24 electrons with spin and two valleys in a two-dimensional parabolic dot

N = 24 electrons with spin and two valleys have H = Σ½(pᵢ² + rᵢ²) + ΣV(rᵢⱼ) on ℝ², in oscillator units, with V = 1/r for each of 276 pair distances r. E is the ground-state energy.

Bounds are rounded outwards (lower ones down, upper ones up). Gaps come from the printed numbers.

Filling shells gives 4 × 1 + 8 × 2 + 12 × 3 = 56 for V = 0, of which 55 is internal. Keeping fractions x of the internal kinetic energy and y of the trap leaves 55√(xy).

Tangent: convexity in r² gives 1/r ≥ 3/(2 × 3.15) − r²/(2 × 3.15³). Over 276 pairs that uses 24 × 1/3.15³ = 0.76786 of the trap, so E ≥ 1 + 55√0.23214 + 414/3.15, at least 158.92.

Pairs: give them 0.6 of the kinetic energy and 0.91 of the trap, as 1.2p²/24 + 0.91r²/48 + 1/r each. Its levels are certified to be at least 0.5569 if even and 0.5628 if odd, and the Young diagram [4⁶] allows the most even pairs, (276 − 24)/2 = 126. So E ≥ 1 + 55√(0.4 × 0.09) + 126 × 0.5569 + 150 × 0.5628 ≥ 166.02. Giving them everything, as Hall and Post do, yields 165.84.

Onsager: centre a countercharge 24 on the centre of mass, ρ = 0, with surface density ∝ √(4.15² − ρ²). In the plane its potential is at least 18π(1 − ρ²/34.445)/4.15, and its self-energy is 172.8π/4.15. Spreading each electron on a sphere of radius 4.15/√72 costs at most √72/4.15. As field energy is positive, ΣV + 0.79119 × ½Σρᵢ² ≥ 1 × (196.217 − 49.072) up to rounding, so E ≥ 1 + 55√0.20881 + 147.145, at least 173.27.

From above, take the closed-shell determinant at internal frequency Ω. By relative quanta q, with 1/r in units of √(πΩ/2):
q | pairs | ⟨1/r⟩ | product
0 | 261/4 | 1 | 65.250
1 | 105 | 1/2 | 52.500
2 | 99/2 | 1/2 | 24.750
3 | 45 | 3/8 | 16.875
4 | 45/4 | 3/8 | 4.219
The sum is 163.594, so the energy is 1 + 27.5(Ω + 1/Ω) + 205.035√Ω, and Ω = 0.38 gives E ≤ 210.22.

Relative to the shift 210.22 − 56, the gaps are 33% for the tangent, 29% for pairs and 24% for Onsager, so 173.27 ≤ E ≤ 210.22.

For other N:
N | free | tangent point | tangent bound | radius | Onsager | Ω | upper
12 | 20 | 2.55 | 49.81 | 3.4 | 49.76 | 0.42 | 65.38
23 | 53 | 3.1 | 148.24 | 4.1 | 160.84 | 0.38 | 195.88
25 | 60 | 3.2 | 170.35 | 4.2 | 186.53 | 0.38 | 225.42
48 | 160 | 3.9 | 504.30 | 5.1 | 587.77 | 0.34 | 673.65